The one-dimensional exponential model of H₄⁺

Three electrons on a continuous line repel by w(r) = exp(−r/2), in atomic units. Fixed nuclei of charges 1, 1, 1 and 1 at x = −5.5, −2.5, 1.5 and 5.5 attract each with v(x) = −exp(−|x + 5.5|/2) − exp(−|x + 2.5|/2) − exp(−|x − 1.5|/2) − exp(−|x − 5.5|/2). E is the lowest doublet, and E′ the lowest quartet. Nuclear repulsion is not included.

Bounds, including those on v, orbital energies and Onsager's cost, are rounded outwards (lower ones down, upper ones up). Gaps come from the printed numbers.

Cutting the line at ±14 with Neumann conditions can only lower E, and v ≥ −0.018 outside. With one, two or three electrons out there, their repulsion dropped and the rest bounded as below, the energy is at least −1.888 − 0.018 = −1.906, −1.047 − 2 × 0.018 = −1.083 or −3 × 0.018 = −0.054. So a lower bound for |x| < 14 holds on the whole line, up to −1.906.

At the nuclei, v(−5.5) = −1 − exp(−1.5) − exp(−3.5) − exp(−5.5) = −1.257, v(−2.5) = −exp(−1.5) − 1 − exp(−2) − exp(−4) = −1.377, v(1.5) = −exp(−3.5) − exp(−2) − 1 − exp(−2) = −1.301 and v(5.5) = −exp(−5.5) − exp(−4) − exp(−2) − 1 = −1.158. Inside the cuts, orbitals 1 to 4 have energies of at least −1.047, −0.930, −0.792, −0.721. Dropping w gives E ≥ −2 × 1.047 − 0.930 = −3.024.

Onsager: w is positive definite, so the three electrons with countercharges 0.5, 0.7, 0.6 and 0.5 at −5.5, −2.5, 1.5 and 5.5 have energy ≥ 0, self-terms included. In place of their repulsion, v becomes −0.5 exp(−|x + 5.5|/2) − 0.3 exp(−|x + 2.5|/2) − 0.4 exp(−|x − 1.5|/2) − 0.5 exp(−|x − 5.5|/2), at a cost of ½(3 + 0.5² + 0.7² + 0.6² + 0.5²)w(0) + 0.35w(3) + 0.72w(4) + 0.3w(7) + 0.35w(8) + 0.25w(11) ≤ 2.368. The new levels inside the cuts give E ≥ −2 × 0.394 − 0.360 − 2.368 = −3.516, worse than dropping w.

A preliminary trial state gives E ≤ −2.48. Bazley's inequality w ≥ P[P(w + c)⁻¹P]⁻¹P − c holds for any projection P and shift c > 0. If P keeps the orbital products with energy under the cutoff −2.48 + 3c, all others stay at or above −2.48, and a finite matrix gives the bound. Projected singly, the pairs in the orbitals (1,1,2), even or odd under exchange, would trade means for harmonic means:
pair | number | ⟨w⟩ | 1/⟨1/(w + 0.02)⟩ − 0.02
(1,1) even | 1 | 0.469 | 0.269
(1,2) odd | 1.5 | 0.208 − 0.084 ≈ 0.124 | 0.065
(1,2) even | 0.5 | 0.208 + 0.084 ≈ 0.292 | 0.107
First order is about −3.024 + 0.469 + 1.5 × 0.124 + 0.5 × 0.292 ≈ −2.223. The cutoff −2.42 keeps 20 doublets and gives −2.506. The best trial state's main configurations in the first eight orbitals have these uncertified weights.
orbitals | energy | in that matrix's lowest state | in the best trial state
(1,1,2) | −2 × 1.047 − 0.930 = −3.024 | 0.2469 | 0.2832
(1,1,4) | −2 × 1.047 − 0.721 = −2.815 | 0.1755 | 0.1825
(1,1,3) | −2 × 1.047 − 0.792 = −2.886 | 0.2018 | 0.1799
(1,2,4) | −1.047 − 0.930 − 0.721 = −2.698 | 0.1360 | 0.0659
(2,2,3) | −2 × 0.930 − 0.792 = −2.652 | 0.0556 | 0.0583
(1,3,4) | −1.047 − 0.792 − 0.721 = −2.560 | 0.0583 | 0.0543
(1,2,3) | −1.047 − 0.930 − 0.792 = −2.769 | 0.0106 | 0.0321
all others | – | 0.1153 | 0.1438

Rayleigh–Ritz with walls at ±14 gives upper bounds, and gaps are relative to w's effect, 0.538.
c | cutoff | Neumann states | lower | upper | gap | time
0.02 | −2.42 | 20 | −2.506 | −2.463 | 8.0% | 40 ms
0.15 | −2.03 | 49 | −2.4879 | −2.4842 | 0.69% | 40 ms
0.3 | −1.58 | 134 | −2.4864 | −2.4853 | 0.20% | 50 ms
0.5 | −0.98 | 328 | −2.48597 | −2.48551 | 0.086% | 0.10 s
1 | 0.52 | 1321 | −2.48577 | −2.48560 | 0.032% | 1.1 s
At the fixed cutoff −0.98, c = 0.025 gives −2.48649, c = 0.25 gives −2.48612, c = 0.5 gives −2.48597 and c = 0.55 gives only the omitted states' −0.98 − 3 × 0.55 = −2.63. Altogether −2.48577 ≤ E ≤ −2.48560.

The same method encloses the other state.
state | bound without w (inside the cuts) | main orbitals and weight | lower | upper | minus E
lowest quartet | −2.769 | (1,2,3), 65% | −2.454827 | −2.454808 | [0.030773, 0.030962]

Moving the four nuclei gives:
spacings | nuclear repulsion | that plus E | E′ − E
2, 3, 3 | 0.9643 | [−2.0358, −2.0347] | [0.12041, 0.12170]
2.5, 3.5, 3.5 | 0.7227 | [−1.98866, −1.98806] | [0.06331, 0.06402]
3, 4, 4 | 0.546401 | [−1.93937, −1.93919] | [0.030773, 0.030962]
3.5, 4.5, 4.5 | 0.4159 | [−1.89526, −1.89506] | [0.01367, 0.01395]
4.5, 5.5, 5.5 | 0.2445 | [−1.82749, −1.82744] | [0.00231, 0.00239]
The total rises at each step outwards.